Bounds on ground-state correlations in the extended Hubbard model on a chain with four-rings and four sites per cell at n = 1/2

Spin-½ electrons move on an infinite one-dimensional lattice with sites A, B, C and D in each cell. Each cell's bonds, with the far end's cell offset in brackets, are of three types:
  α: A–D, B–C
  β: C–D
  γ: C–D(1), D–C(1)
Coordination numbers are 1 for A and B, and 4 for C and D.

  H = Σ_bonds [−t T_ij + V n_i n_j] + Σ_sites U d_i,

with T_ij = Σ_σ (c†_iσ c_jσ + h.c.), n_i = n_i↑ + n_i↓ and d_i = n_i↑ n_i↓. Here t = 1, V = 1 and U = 1. There are n = 1/2 electrons per site, or 2 per cell, and e is the ground-state energy per site. What can be proved about ⟨d(B0)⟩ and ⟨n(C0) n(D1)⟩ and about other local means, in any ground state averaged over the translations and point symmetries of H? Sites are named by position, so B1 is site B of cell 1.

Bounds and proved ranges are rounded outwards (lower ends down, upper ends up). Percentages and ratios come from the printed numbers.

Averaging also over spin rotations changes none of the means bounded here. The state's expectation values (moments) have the given density, and obey four more kinds of constraint. Minimizing and maximizing a mean over all symmetric moments that do so is a semidefinite program, whose dual certifies the range.

Positivity: ⟨O†O⟩ ≥ 0 for every O on one bond, and for all linear combinations of the following. Operators are taken from windows: those of radius 0 to 2, counted in bonds, around the site C0 hold 1, 5 and 12 sites. The largest supplies c_i; b_i. That of radius 1 supplies S_i; {n_i, n_i²}; c_i c_i; c†_i c_j; c_i c_j; ñ_i c_j; S_i c_j; c†_i c_j c_j; S_i S_j; S_i c_l; ñ_i c_l. Here a pair i, j is a bond; l is two bonds from i; ñ_i = n_i − 1; b_iσ = (2n_i,−σ − 1)c_iσ; S is the spin. Adjoints and all spin components are included. Positivity is also imposed for all O on the sites A0 C0 D0, A0 D0 C1, C0 D0 C1 and C0 D1 C2. These involve 772 moments and give e ≥ −0.7129.

Energy: a ground state lies below every trial state. Uncorrelated sites, filled at random so as to minimize just the on-site terms, have energy 0.3125. A Hartree–Fock state (local spins up to 0.20, hardly any net spin) gives e ≤ −0.6379. Matrix-product states of bond dimension 16, 40 and 100 give e ≤ −0.6267, −0.6487 and −0.6558. So the moments' energy is held below −0.6558.

Stationarity: ⟨[H, O]⟩ = 0 for every number-conserving O. A search among O of low degree gave 13 independent equations with no new moments, raising the bound to −0.7121. An example follows.
O = Σ_σ c†_iσ c_jσ − h.c., with i = D0, j = A0, gives after merging equivalent terms
  −2⟨n(A0)⟩ + 2⟨n(C0)⟩ − ⟨T(A0,C0)⟩ − 2⟨T(A0,C1)⟩ + ⟨n(C0) T(A0,D0)⟩ + 2⟨n(C1) T(A0,D0)⟩ = 0.
From the best trial state's unrounded means these terms are about −1.00, 1.00, −0.29, −0.83, 0.38 and 0.74, which cancel to two decimals. Without stationarity, the moments found at the lowest and highest ⟨d(B0)⟩ make it 0.48 and −0.37.

Stability: the state is a ground state of H − μN for some chemical potential μ, so ⟨O†[H − μN, O]⟩ ≥ 0. This is imposed for linear combinations of one-site operators from the window of radius 1. Since μ is unknown, they have to conserve N. For Hermitian O it is the sum rule ⟨[O, [H, O]]⟩ ≥ 0, and with X_ij = Σ_σ (c†_iσ c_jσ + h.c.) n_i,−σ:
  O = d(B0) gives ⟨X(B0,C0)⟩ ≥ 0;
  O = n(B0) gives ⟨T(B0,C0)⟩ ≥ 0.

The table has the proved ranges as constraints are added, and then as some are weakened again.
constraints | ⟨d(B0)⟩ | ⟨n(C0) n(D1)⟩ | seconds
single bonds and energy | 0.000 to 0.280 | 0.000 to 0.952 | 0.1
positivity and energy | 0.000 to 0.123 | 0.034 to 0.375 | 4
+ stationarity | 0.001 to 0.113 | 0.069 to 0.303 | 4
+ stability | 0.001 to 0.113 | 0.069 to 0.303 | 4
all four, with the mean-field ceiling −0.6379 | 0.000 to 0.134 | 0.057 to 0.324 | 4
no energy ceiling | 0.000 to 0.390 | 0.000 to 1.558 | 4
no energy ceiling and no stability | 0.000 to 0.390 | 0.000 to 1.875 | 4
For ⟨d(B0)⟩, stationarity narrows the range by 8.9%. With no ceiling it is 3.5 times as wide. For ⟨n(C0) n(D1)⟩, stationarity narrows the range by 31%. With no ceiling it is 6.7 times as wide, and there stability cuts 17% of the range.

With all constraints, and P_ij = c†_i↑ c†_i↓ c_j↓ c_j↑ + h.c., the proved ranges are these, beside uncertified values.
mean | bonds apart | proved range | best trial state | mean field
⟨n(C0)⟩ | 0 | 0.446 to 0.647 | 0.502 | 0.493
⟨n(B0)⟩ | 0 | 0.353 to 0.554 | 0.498 | 0.507
⟨d(B0)⟩ | 0 | 0.001 to 0.113 | 0.017 | 0.025
⟨d(C0)⟩ | 0 | 0.026 to 0.151 | 0.061 | 0.055
⟨T(B0,C0)⟩ | 1 | 0.619 to 0.990 | 0.890 | 0.897
⟨T(C0,D0)⟩ | 1 | 0.185 to 0.932 | 0.557 | 0.564
⟨T(C0,D1)⟩ | 1 | 0.358 to 0.876 | 0.588 | 0.592
⟨S(C0)·S(D1)⟩ | 1 | −0.117 to 0.017 | −0.041 | −0.038
⟨S(C0)·S(D0)⟩ | 1 | −0.151 to 0.036 | −0.036 | −0.035
⟨S(B0)·S(C0)⟩ | 1 | −0.120 to 0.000 | −0.050 | −0.052
⟨S(D0)·S(D2)⟩ | 2 | −0.197 to 0.087 | 0.004 | 0.005
⟨S(B0)·S(D0)⟩ | 2 | −0.206 to 0.083 | −0.026 | −0.024
⟨n(C0) n(D1)⟩ | 1 | 0.069 to 0.303 | 0.178 | 0.199
⟨n(B0) n(C0)⟩ | 1 | 0.031 to 0.193 | 0.100 | 0.115
⟨n(C0) n(D0)⟩ | 1 | 0.055 to 0.378 | 0.178 | 0.203
⟨P(C0,D1)⟩ | 1 | −0.077 to 0.195 | 0.042 | 0.044

The sign of the spin correlation is left open for ⟨S(C0)·S(D1)⟩, ⟨S(C0)·S(D0)⟩, ⟨S(B0)·S(C0)⟩, ⟨S(D0)·S(D2)⟩ and ⟨S(B0)·S(D0)⟩. The ranges exclude none of the mean-field values. The energy itself is known to 5.8% of the 0.9683 gained over the uncorrelated sites: −0.7121 ≤ e ≤ −0.6558.